Error bounds on the spin population of P in triplet MgP⁺

MgP⁺ has a bond of 2.46 Å, with z pointing from Mg to P. Ĥ is the Coulomb Hamiltonian of 6 electrons (20 more are frozen) in 8 orbitals: 7σ² 8σ² 3π² of Hartree–Fock (ROHF) in cc-pVTZ, and the 4 virtual combinations closest to the ANO-RCC-MB space. Its rounded integrals define a finite-basis problem, not the continuum one. Energies are in mEh, with totals counted from E(ROHF) = −540.088 Eh. The spin-averaged Fock levels are 7σ −892 (86% on P), 8σ −526 (66% on P), 3π −334 (95% on P), 9σ −225 (82% on Mg), 4π −112 (95% on Mg) and 10σ 24 (70% on Mg). Percentages are uncertified weights of orbitals on atoms and, below, of vectors in excitations i → a of the ROHF determinant (only the largest are listed).

ψ is the lowest of 384 ³A₂ states (in C₂v), and A is the spin population of P, n↑ − n↓ on that atom for the largest S_z. Operators are projected on these states. Atomic orbitals are the valence ANO-RCC-MB functions, projected on the active orbitals and Löwdin-orthogonalized. Enclose ⟨A⟩ in ψ from the means E, a and standard deviations σ, Δ of Ĥ, A in trial states φ: configuration interaction truncated by excitation rank. A sharp floor under the second level may be used. Bounds are rounded outwards. Widths are taken from the printed bounds; other table entries, intermediate steps and diagnostics use unrounded values.

As an exception, ratios quoted in the text come from the printed numbers. Bounds on sin θ are rounded up, and the worst-case cos θ down.

The one-electron matrix of n↑ has the rounded eigenvalues 0 (×4), 1 (×4). Filling the unrounded ones from either end with 4 up spins and 2 down spins gives A₋ = −2 ≤ A ≤ A₊ = 4. The determinant's Δ² = 0.618² is 29% 8σ → 9σ, 25% 7σ → 10σ and 24% 3π → 4π, and its σ² = 127² is 17% 8σ² → 9σ², 9.5% 8σ 3π → 9σ 4π and 8.3% 8σ² → 10σ². The second ³A₂ level (84% 8σ → 9σ), rounded down, is β = 63. A verified Cholesky factorization of Ĥ − β plus a rank-one term proves that only ψ lies below it (this step needs the whole matrix, and is not timed below).

Write ψ = φ cos θ + χ sin θ, with χ ⊥ φ. Any admixture of levels above β adds to the spread of φ's energy, so (Temple, Eckart) tan θ ≤ σ/(β − E), which for CISD is 34.72/(63 + 30.4): at worst, sin θ = 0.349 and cos θ = 0.9371. If B ⪰ 0 has mean b in φ, Cauchy–Schwarz gives ⟨B⟩ ≥ ⟨ψ|B|φ⟩²/b ≥ (b cos θ − Δ sin θ)²/b for a positive bracket (Weinhold). Here a = 2.068 and Δ = 0.6380. For B = A + 2 the bracket is 4.068×0.9371 − 0.6380×0.349 = 3.589, so ⟨A⟩ ≥ −2 + 3.589²/4.068 ≈ 1.16. For B = 4 − A the bracket is 1.932×0.9371 − 0.6380×0.349 = 1.588, so ⟨A⟩ ≤ 4 − 1.588²/1.932 ≈ 2.70.

The same steps for each trial state, with the milliseconds taken to find it, give:
φ | dimension | ms | E | σ | a | Δ | sin θ ≤ | lower | upper
ROHF | 1 | <0.1 | 0.0 | 127 | 1.902 | 0.618 | 0.896 | −1.65 | 3.94
CIS | 15 | 0.3 | −4.0 | 124 | 2.050 | 0.551 | 0.880 | −1.49 | 3.90
CISD | 85 | 0.7 | −30.4 | 34.7 | 2.068 | 0.638 | 0.349 | 1.16 | 2.70
CISDT | 227 | 3 | −31.3 | 11.9 | 2.073 | 0.635 | 0.125 | 1.85 | 2.26
CISDTQ | 349 | 8 | −31.4 | 3.09 | 2.072 | 0.636 | 0.0328 | 2.026 | 2.116
CISDTQ5 | 383 | 9 | −31.4 | 0.204 | 2.0725 | 0.636 | 0.00217 | 2.0696 | 2.0753

The ROHF value, 1.902004, is first excluded by CISDTQ, and CISDTQ5 proves that correlation in this space raises ⟨A⟩ by 0.1675 to 0.1733. ⟨A⟩ is positive, as CISD is the first to prove. The width at CISDTQ5 is 3.4% of 0.170, the distance from ROHF's 1.902 to the uncertified true 2.072.

Diagonalization (uncertified) gives E₀ = −31.38 and ⟨A⟩ = 2.07247, and locates the slack. For some of the trial states, the table compares the bound on sin θ that an exact E₀ would allow with the true value, and then shows what the error χ is made of and how much it changes ⟨A⟩:
φ | E − E₀ | Eckart's √((E − E₀)/(β − E₀)) | true sin θ | χ | unsigned cosine of χ and (A − a)φ | linear term, sin 2θ ⟨χ, Aφ⟩ | ⟨A⟩ − a
CISD | 1.0 | 0.11 | 0.034 | 79% triples | 0.11 | 0.0049 | 0.0040
CISDT | 0.088 | 0.031 | 0.0079 | 89% quadruples | 0.031 | −0.00031 | −0.00037
CISDTQ | 0.0041 | 0.0067 | 0.0014 | 93% 5-fold excitations | 0.011 | −1.9×10⁻⁵ | −2.2×10⁻⁵
CISDTQ5 | 1.1×10⁻⁵ | 0.00035 | 5.7×10⁻⁵ | 96% 6-fold excitations | 0.0013 | 9.5×10⁻⁸ | 8.9×10⁻⁸

At CISDT, the bound on sin θ is 16 times the truth: it allows for an error only 94.4 above E₀, while the root-mean-square excitation is 1500. For CISDT, (A − a)φ is 90% singles and χ mainly quadruples, and taking the two as parallel overstates the linear term 32-fold.

With CISDTQ5's sin θ ≤ 0.00217, other observables are bounded too:
observable | range | ROHF | a | Δ | lower | upper
mean square charge of Mg, (n − 2)², where n counts the electrons in its valence atomic orbitals | [0, 16] | 1.547 | 1.128 | 1.19 | 1.122 | 1.133
Mg–P spin correlation, the scalar product of the valence spins on the two atoms | [−3, 0.25] | −0.4098 | −0.7583 | 0.823 | −0.7619 | −0.7547

Varying Mg–P, with new orbitals, CISDTQ5 gives:
Mg–P | β − E | σ | sin θ ≤ | range | a | Δ | lower | upper
2.10 Å | 107 | 0.301 | 0.00281 | [−2, 4] | 1.9161 | 0.708 | 1.9121 | 1.9202
2.46 Å | 94 | 0.204 | 0.00217 | [−2, 4] | 2.0725 | 0.636 | 2.0696 | 2.0753
2.90 Å | 81 | 0.0569 | 0.000705 | [−2, 4] | 2.2371 | 0.510 | 2.2363 | 2.2379
3.30 Å | 71 | 0.00556 | 7.79×10⁻⁵ | [−2, 4] | 2.32910 | 0.403 | 2.32903 | 2.32917
3.90 Å | 64 | 0.00247 | 3.84×10⁻⁵ | [−2, 4] | 2.410639 | 0.284 | 2.410617 | 2.410662

So ⟨A⟩ rises at each step from 2.10 Å to 3.90 Å.